A dilute three-dimensional Bose gas with four repulsive steps

Spinless bosons fill space, with ħ = mass = 1 and a pair potential v(r) that is 36 up to r = 0.1, 9 up to r = 0.6, 4 up to r = 0.8, 0.25 up to r = 1 and 0 beyond. We bound the ground-state energy per particle, e, in the thermodynamic limit, at the densities n = 0.00002, n = 5×10⁻⁸, n = 10⁻⁹ and n = 5×10⁻¹⁷.

Bounds on e are rounded outwards (lower ones down, upper ones up), and the gaps between them come from the printed numbers. Each k² is rounded down.

Solve ∇²f = vf outwards, with sinh(κr)/r and cosh(κr)/r, κ = √v: κ = 6 gives f′/f = 1.172 at r = 0.1, κ = 3 gives f′/f = 1.511 at r = 0.6, κ = 2 gives f′/f = 1.205 at r = 0.8 and κ = 0.5 gives f′/f = 0.6819 at r = 1. Matching 1 − a/r gives the scattering length a = 0.6819/1.6819 = 0.4054. Energies marked * are in units of the dilute limit, 2πna. The mean field would give e* ≤ 2.695.

Dyson's lemma. If −∇²f + vf = k²f has f > 0 and f′ ≥ 0 up to R, then integrating along rays in the other particles' Voronoi cells gives H ≥ k²X/2, where X counts the particles with a neighbour within R. The others form a packing, so their share is at most √2/(nR³) (Hales), and e ≥ k²(1 − share)/2.

From above, take such an f with f′(b) just above 0, scaled to 1 from b on. Its product over pairs has e = (n/2)∫g(v − ½∇²ln f) (Jackson–Feenberg). The bracket is nonnegative, and as f ≤ 1 the pair distribution obeys g ≤ f²/(1 − h)², with h = n∫(1 − f²). So e ≤ e₂/(1 − h)², where e₂ = (n/2)∫(f′² + vf²).

Quantity | n = 0.00002 | n = 5×10⁻⁸ | n = 10⁻⁹ | n = 5×10⁻¹⁷
na³ | 1.33×10⁻⁶ | 3.33×10⁻⁹ | 6.66×10⁻¹¹ | 3.33×10⁻¹⁸
R | 51 | 370 | 1300 | 410000
k² | 0.0000093 | 2.4×10⁻⁸ | 5.53×10⁻¹⁰ | 1.76×10⁻¹⁷
packed share | 0.533 | 0.558 | 0.644 | 0.410
e* ≥ | 0.0426 | 0.0416 | 0.0386 | 0.0407
b | 20 | 150 | 500 | 150000
h | 0.00826 | 0.00115 | 0.000255 | 1.15×10⁻⁶
e₂* | 1.0248 | 1.00325 | 1.00097 | 1.0000
e* ≤ | 1.0420 | 1.0056 | 1.0015 | 1.0001

Cells (Lieb–Yngvason). In Neumann cells of side ℓ, keep a share η of the kinetic energy, with gap Δ = ηπ²/(2ℓ²), and turn the rest into UX, with U = (1 − η)k²/2. In the constant state |0⟩ of p particles, let q be the chance that a pair is within R, and q₀ ≤ 1 its value without walls. Then ⟨X⟩ ≥ x = p(q/q₀)(1 − (1 − q₀)^(p−1)), and counting pairs gives ⟨X²⟩/⟨X⟩ ≤ w = min(p, p(p − 1)q[2 + (p − 2)(4q₀ + (p − 3)q)]/x). Since X ≥ X|0⟩⟨0|X/⟨X⟩, the cell's energy Eₚ is at least the smaller root of E² − (Δ + Uw)E + ΔUx, and E₁ = 0. If Eₚ ≥ μp − c up to a p at which Eₚ ≥ μp, superadditivity extends that to all p, and e ≥ μ − c/(nℓ³). The tables show a few p, and their x, w and Eₚ* use unrounded inputs.

n = 0.00002: ℓ = 53, R = 17, k² = 0.000258 and η = 0.35 give Δ* = 12.1, U* = 1.65 and q = 0.09360. Take μ* = 0.4043.
p | 2 | 6 | 10
x | 0.1872 | 2.132 | 4.996
w | 2.000 | 6.000 | 10.00
Eₚ* | 0.2460 | 2.138 | 4.055
Eₚ* − μ*p | −0.5626 | −0.2878 | 0.012
The worst of all p ≤ 10 is p = 2, so e* ≥ 0.4043 − 0.5626/2.97754, which certifies 0.215.

n = 5×10⁻⁸: ℓ = 490, R = 93, k² = 0.00000152 and η = 0.26 give Δ* = 42.0, U* = 4.42 and q = 0.02291. Take μ* = 0.7262.
p | 2 | 3 | 6 | 11 | 16
x | 0.04582 | 0.1355 | 0.6490 | 2.219 | 4.522
w | 2.000 | 2.145 | 2.894 | 5.316 | 9.452
Eₚ* | 0.1677 | 0.4928 | 2.293 | 7.040 | 11.62
Eₚ* − μ*p | −1.2847 | −1.6858 | −2.0642 | −0.9482 | 0.0008
The worst of all p ≤ 16 is p = 6, so e* ≥ 0.7262 − 2.0642/5.88245, which certifies 0.375.

n = 10⁻⁹: ℓ = 2100, R = 320, k² = 3.72×10⁻⁸ and η = 0.19 give Δ* = 83.5, U* = 5.91 and q = 0.01241. Take μ* = 0.9892.
p | 2 | 4 | 9 | 18 | 27
x | 0.02482 | 0.1467 | 0.8485 | 3.379 | 7.274
w | 2.000 | 2.175 | 3.092 | 6.661 | 13.09
Eₚ* | 0.1287 | 0.7578 | 4.298 | 15.54 | 26.78
Eₚ* − μ*p | −1.8497 | −3.199 | −4.6048 | −2.2656 | 0.0716
The worst of all p ≤ 27 is p = 9, so e* ≥ 0.9892 − 4.6048/9.261, which certifies 0.491.

n = 5×10⁻¹⁷: ℓ = 1.1×10⁶, R = 56000, k² = 6.92×10⁻¹⁵ and η = 0.044 give Δ* = 1410, U* = 26.0 and q = 0.0005216. Take μ* = 1.641.
p | 2 | 32 | 65 | 172 | 278
x | 0.001043 | 0.5131 | 2.132 | 14.64 | 37.25
w | 2.000 | 2.541 | 4.250 | 18.19 | 45.50
Eₚ* | 0.02613 | 12.84 | 53.22 | 349.8 | 734.2
Eₚ* − μ*p | −3.25587 | −39.672 | −53.445 | 67.548 | 278.002
The worst of all p ≤ 278 is p = 65, so e* ≥ 1.641 − 53.445/66.55, which certifies 0.837.

Result | n = 0.00002 | n = 5×10⁻⁸ | n = 10⁻⁹ | n = 5×10⁻¹⁷
e* ≥, cells reoptimized for Temple's Ux(Δ − Uw)/(Δ − Ux) | 0.184 | 0.332 | 0.473 | 0.836
best gap/upper bound | 79% | 63% | 51% | 16%